When does a Dirac level dive? Critical couplings of a hollow shell of charge in two dimensions

In the continuum in two dimensions (ħ = c = 1, unit mass), the radial Dirac equations are G′ + κG/r = (1 + E − V)F and F′ − κF/r = (1 − E + V)G. Here V = −ζf, with f = 1/0.078 for r < 0.078 and 1/r beyond. For κ = −1/2, 1/2 and −3/2, bound the ζ at which the lowest level reaches the lower continuum, E = −1. Errors are relative to that ζ.

Bounds are rounded outwards (lower ones down, upper ones up). Errors come from the printed numbers.

At E = −1, eliminating F leaves the form ∫[(G′ + κG/r)²/(ζf) + (2 − ζf)G²] dr, which is positive until the level dives. Completing the square with any y(r) gives ζ ≥ inf L, where L = (2 + y′ − 2κy/r)/((1 + y²)f). Setting the form to zero for a trial G, with averages in G², gives ζ ≤ (1 + √(1 + PK))/P, with P = ⟨f⟩ and K = ⟨(G′/G + κ/r)²/f⟩. From a simple start, and with coefficients from convex optimization, each step adds the term that does best and can be rounded and proved in interval arithmetic, with near ties going to the shorter formula. A few of the others, picked by rank, are compared with it, using unrounded and uncertified optima. The tables give L at a few radii, the lower bound's error, and the time to round and prove it. Errors are measured from the middle of a validated node count's interval.

Take κ = −1/2.
1. With y = 0.9, L = (2 + 0.9/r)/(1.81f) ≥ 0.583, tightest at r ≈ 0.078.
2. Adding r/√(0.04 + r²) removes 76% of the error. That gain would be 98% as large with 1/(0.2 + r) and 61% with r/(0.0004 + r²). The constant drops out. With y = 1.42r/√(0.04 + r²), y′ + y/r = 7.1(2 + 25r²)/(1 + 25r²)^(3/2) and L ≥ 0.884, tightest at r ≈ 0.078 and 0.36.
A node count gives 0.9801 < ζ < 0.9802.
step | L(0.02) | L(0.064) | L(0.15) | L(0.41) | L(1) | error | time
1 | 2.025 | 0.692 | 0.663 | 0.950 | 1.602 | 41% | 10 ms
2 | 1.228 | 0.979 | 0.983 | 0.891 | 1.173 | 9.8% | 50 ms
G = √r e^(−4.2r) has P ≈ 6.16233 and K = ⟨4.2²/f⟩ ≈ 4.27171, so ζ ≤ 1.011 (3.1%).

Take κ = 1/2.
1. With y = −0.9, L = (2 + 0.9/r)/(1.81f) ≥ 0.58, tightest at r ≈ 0.078.
2. Adding 1/r removes 78% of the error. That gain would be 99% as large with r/(0.005 + r). With y = 0.3 − 0.128/r, y′ − y/r = −0.3/r + 0.256/r² and L ≥ 1.12, tightest at r ≈ 0.078 and 0.34.
3. Adding r e^(−5r) removes 46% of the error. That gain would be 91% as large with r/(0.04 + r²). With y = 0.7 − 0.123/r − 4.8r e^(−5r), y′ − y/r = −0.7/r + 0.246/r² + 24r e^(−5r) and L ≥ 1.189, tightest at r ≈ 0.078, 0.23 and 0.65.
A node count gives 1.2693 < ζ < 1.2694.
step | L(0.01) | L(0.058) | L(0.13) | L(0.35) | L(1) | error | time
1 | 3.96 | 0.75 | 0.64 | 0.88 | 1.60 | 54% | 10 ms
2 | 1.26 | 1.23 | 1.31 | 1.13 | 1.90 | 12% | 50 ms
3 | 1.366 | 1.368 | 1.254 | 1.210 | 1.317 | 6.3% | 0.1 s
G = r^(3/2) e^(−7r) has P ≈ 4.53194 and K = ⟨(2/r − 7)²/f⟩ ≈ 5.60343, so ζ ≤ 1.355 (6.7%). G = r³ e^(−15r^(1/3)) has P ≈ 3.83482 and K = ⟨(3.5/r − 5/r^(2/3))²/f⟩ ≈ 3.76833, so ζ ≤ 1.286 (1.3%).

Take κ = −3/2.
1. With y = 1, L = (2 + 3/r)/(2f) ≥ 1.57, tightest at r ≈ 0.078.
2. Adding r/(0.1 + r) removes 67% of the error. That gain would be 99.6% as large with e^(−10r). The constant drops out. With y = 1.7r/(0.1 + r), y′ + 3y/r = 34(2 + 15r)/(1 + 10r)² and L ≥ 1.8, tightest at r ≈ 0.078 and 0.34.
A node count gives 1.91343 < ζ < 1.91344.
step | L(0.04) | L(0.087) | L(0.17) | L(0.37) | L(1) | error | time
1 | 3.00 | 1.59 | 1.67 | 1.87 | 2.50 | 18% | 10 ms
2 | 2.97 | 1.83 | 1.84 | 1.81 | 2.00 | 5.9% | 40 ms
G = r^(3/2) e^(−9.8r) has P ≈ 6.12559 and K = ⟨9.8²/f⟩ ≈ 19.7279, so ζ ≤ 1.966 (2.7%). G = r³ e^(−17r^(1/3)) has P ≈ 5.35558 and K = ⟨(1.5/r − 17/(3r^(2/3)))²/f⟩ ≈ 15.9623, so ζ ≤ 1.9233 (0.52%).

The local and trial bounds alone prove that κ = −1/2 dives before κ = 1/2, and prove that κ = 1/2 dives before κ = −3/2.